Ranking four arrangements of He₃H⁵⁺ at R = 0.8 bohr

Two electrons move in the continuum around fixed charges Z = 2, 2, 2 and 1. In atomic units Ĥ is the sum of h = −∇²/2 − ΣZ/r for each electron and the Coulomb energies among the electrons and among the centres. With R = 0.8, the shapes are:
(a) He(1), He(2), H and He(3) lie on a line in that order, with spacing R (C∞v)
(b) He(1), He(2), He(3) and H lie on a line in that order, with spacing R (C∞v)
(c) He(1), He(2) and He(3) form an equilateral triangle, at a distance R from H at its centre (D3h)
(d) He(1), He(2), He(3) and H form a regular tetrahedron of edge R (C3v)
How are their lowest singlets and triplets ordered?

Bounds are rounded outwards (lower ones down, upper ones up). Widths come from the printed bounds.

Each shape's own Coulomb energy, and certified bounds on its lowest one-electron levels, are:

shape | centres' energy | lower bounds on the levels of h
(a) | 2·2/0.8 + 4/0.8 + 2/1.6 + 4/1.6 + 4/2.4 ≈ 15.417 | 1σ −6.979, 2σ −5.547, 3σ −4.247
(b) | 2/0.8 + 2·4/0.8 + 2/1.6 + 4/1.6 + 2/2.4 ≈ 17.083 | 1σ −7.648, 2σ −5.881, 3σ −4.061
(c) | 3·2/0.8 + 3·4/1.386 ≈ 16.16 | 1a₁′ −7.226, 1e′ −5.303, 1a₂″ −3.819
(d) | 3·2/0.8 + 3·4/0.8 = 22.5 | 1a₁ −9.282, 1e −5.645, 2a₁ −4.932

The electrons' repulsion is positive, so filling those levels gives a lower bound, called bare. Bazley's bound restores part of the repulsion, by the Cauchy–Schwarz inequality 1/r₁₂ ≥ (Q r₁₂ Q)⁻¹ on a set Q of orbital pairs. Correlated Gaussians give the upper bound. If that lies below Bazley's bound ρ on the next level of the same symmetry (or a later one, if several are treated together), their residual, weighted by the inverse kinetic energy, gives a third lower bound (Temple and Lehmann). The lowest singlet has no node and so is totally symmetric, while for other spins the lower bounds are taken over every symmetry and Gaussians are tried in the likeliest. The leading configurations' weights are uncertified. Energies below include the centres' own, unrounded. Each enclosure's width is divided by the difference between the table's highest and lowest upper bounds, and braces group overlapping enclosures.

singlet | lowest found | bare | Bazley | best enclosure | width
(a) | ¹Σ⁺ (1σ)² 94% | 1.458 | 2.650 | [2.729311, 2.729507] | 0.0071%
(b) | ¹Σ⁺ (1σ)² 97% | 1.787 | 3.064 | [3.125823, 3.125938] | 0.0042%
(c) | ¹A₁′ (1a₁′)² 98% | 1.708 | 2.849 | [2.8967396, 2.8967592] | 0.00071%
(d) | ¹A₁ (1a₁)² 99% | 3.936 | 5.370 | [5.4838924, 5.4839119] | 0.00071%

So (a) < (c) < (b) < (d), with (a) the lowest of these by at least 0.1672326. Of 6 comparisons with the upper bounds, the bare bounds settle 3, Bazley's 6 and the best 6. Without the centres' energy the order is (d) < (b) < (c) < (a).

triplet | lowest found | bare | Bazley | best enclosure | width
(a) | ³Σ⁺ 1σ 2σ 99% | 2.890 | 3.549 | [3.564674, 3.564853] | 0.0036%
(b) | ³Σ⁺ 1σ 2σ 99% | 3.554 | 4.355 | [4.366939, 4.367067] | 0.0026%
(c) | ³E′ 1a₁′ 1e′ over 99% | 3.631 | 4.414 | [4.426466, 4.426579] | 0.0023%
(d) | ³E 1a₁ 1e over 99% | 7.573 | 8.534 | [8.574855, 8.575124] | 0.0054%

So (a) < (b) < (c) < (d), with (a) the lowest of these by at least 0.802086. Of 6 comparisons with the upper bounds, the bare bounds settle 4, Bazley's 6 and the best 6. Without the centres' energy the order is (d) < (b) < (a) < (c).